Local energies for the spin-1/2 XXZ model on a graph of five sites and five bonds

The bonds ⟨ij⟩ are 1–2, 1–3, 2–4, 3–4, 4–5. H = Σ J [SᵢˣSⱼˣ + SᵢʸSⱼʸ + Δ SᵢᶻSⱼᶻ], in the sector whose total Sᶻ is N below its maximum. Enclose the lowest eigenvalue E₀ for
  (a) N = 2; J = 4; Δ = 2
  (b) N = 2; J = 4; Δ = 1

Bounds are rounded outwards (lower ones down, upper ones up). Percentages come from the rounded numbers as printed.

(a) Turn sites 1 and 4 by π about z, which reverses the sign of the transverse terms (Marshall). No off-diagonal element is positive, so by Perron–Frobenius some ground state is nonnegative and has every symmetry. Up to the site permutation (2 3), the amplitudes (with their weights) are ψ₁ on ↓↓↑↑↑ (2), ψ₂ on ↓↑↑↓↑ (1), ψ₃ on ↓↑↑↑↓ (1), ψ₄ on ↑↓↓↑↑ (1), ψ₅ on ↑↓↑↓↑ (2), ψ₆ on ↑↓↑↑↓ (2), ψ₇ on ↑↑↑↓↓ (1). The weight w counts the configurations that share an amplitude. H is symmetric for the squared norm Σ wψ², and ⟨H⟩ = Σ wψ(Hψ)/Σ wψ². On the amplitudes, H acts as
  (Hψ)₁ = 2ψ₁ − 2ψ₂ − 2ψ₄
  (Hψ)₂ = −4ψ₁ − 10ψ₂ − 2ψ₃ − 4ψ₅
  (Hψ)₃ = −2ψ₂ − 2ψ₃ − 4ψ₆
  (Hψ)₄ = −4ψ₁ − 6ψ₄ − 4ψ₅
  (Hψ)₅ = −2ψ₂ − 2ψ₄ − 2ψ₅ − 2ψ₆
  (Hψ)₆ = −2ψ₃ − 2ψ₅ − 2ψ₆ − 2ψ₇
  (Hψ)₇ = −4ψ₆ + 2ψ₇
The row sums are −2, −20, −8, −14, −8, −8, −2, so E₀ ≥ −20 (Gershgorin).

For any positive ψ, the lowest level is a weighted average of the entry-by-entry ratios Hψ/ψ, as the overlap of ψ with that nonnegative ground state shows. So the least ratio is a lower bound (Barta), while ⟨H⟩ is an upper bound. ψ = (1, 5, 2, 2, 2, 1, 1) gives Hψ = (−12, −66, −18, −24, −20, −12, −2), with ratios −12, −13.2, −9, −12, −10, −12, −2. The least gives E₀ ≥ −66/5 = −13.2, and ⟨H⟩ = (−24 − 330 − 36 − 48 − 80 − 24 − 2)/(2 + 25 + 4 + 4 + 8 + 2 + 1) = −272/23 ≤ −11.8260.

ψ = (3, 16, 4, 5, 5, 2, 1) gives Hψ = (−36, −200, −48, −62, −56, −24, −6), with ratios −12, −12.5, −12, −12.4, −11.2, −12, −6. The least gives E₀ ≥ −25/2 = −12.5, and ⟨H⟩ = (−216 − 3200 − 192 − 310 − 560 − 96 − 6)/(18 + 256 + 16 + 25 + 50 + 8 + 1) = −2290/187 ≤ −12.2459.

ψ = (10, 55, 13, 16, 15, 6, 2) gives Hψ = (−122, −676, −160, −196, −184, −72, −20), with ratios of about −12.2, −12.29, −12.31, −12.25, −12.27, −12, −10. The least gives E₀ ≥ −160/13 ≥ −12.3077, and ⟨H⟩ = (−2440 − 37180 − 2080 − 3136 − 5520 − 864 − 40)/(200 + 3025 + 169 + 256 + 450 + 72 + 4) ≤ −12.2749.

Hence −12.3077 ≤ E₀ ≤ −12.2749, a gap of 1.4% of the trial energy's depth below the best unsymmetrized configuration (at −10). Numerically (uncertified) E₀ ≈ −12.2756, so the lower bound has 98% of the slack.

(b) Now
  (Hψ)₁ = ψ₁ − 2ψ₂ − 2ψ₄
  (Hψ)₂ = −4ψ₁ − 5ψ₂ − 2ψ₃ − 4ψ₅
  (Hψ)₃ = −2ψ₂ − ψ₃ − 4ψ₆
  (Hψ)₄ = −4ψ₁ − 3ψ₄ − 4ψ₅
  (Hψ)₅ = −2ψ₂ − 2ψ₄ − ψ₅ − 2ψ₆
  (Hψ)₆ = −2ψ₃ − 2ψ₅ − ψ₆ − 2ψ₇
  (Hψ)₇ = −4ψ₆ + ψ₇
The row sums are −3, −15, −7, −11, −7, −7, −3, so E₀ ≥ −15.

ψ = (2, 6, 3, 4, 3, 2, 1) gives Hψ = (−18, −56, −23, −32, −27, −16, −7), with ratios of about −9, −9.33, −7.67, −8, −9, −8, −7. The least gives E₀ ≥ −28/3 ≥ −9.3334, and ⟨H⟩ = (−72 − 336 − 69 − 128 − 162 − 64 − 7)/(8 + 36 + 9 + 16 + 18 + 8 + 1) = −419/48 ≤ −8.7291.

ψ = (4, 13, 6, 7, 6, 4, 2) gives Hψ = (−36, −117, −48, −61, −54, −32, −14), with ratios of about −9, −9, −8, −8.71, −9, −8, −7. The least gives E₀ ≥ −9, and ⟨H⟩ = (−288 − 1521 − 288 − 427 − 648 − 256 − 28)/(32 + 169 + 36 + 49 + 72 + 32 + 4) = −1728/197 ≤ −8.7715.

ψ = (22, 71, 27, 37, 32, 17, 7) gives Hψ = (−194, −625, −237, −327, −282, −149, −61), with ratios of about −8.82, −8.80, −8.78, −8.84, −8.81, −8.76, −8.71. The least gives E₀ ≥ −327/37 ≥ −8.8379, and ⟨H⟩ = (−8536 − 44375 − 6399 − 12099 − 18048 − 5066 − 427)/(968 + 5041 + 729 + 1369 + 2048 + 578 + 49) = −5275/599 ≤ −8.8063.

Hence −8.8379 ≤ E₀ ≤ −8.8063, a gap of 0.83% of the trial energy's depth below the best unsymmetrized configuration (at −5). Numerically E₀ ≈ −8.8064, so the lower bound has over 99% of the slack.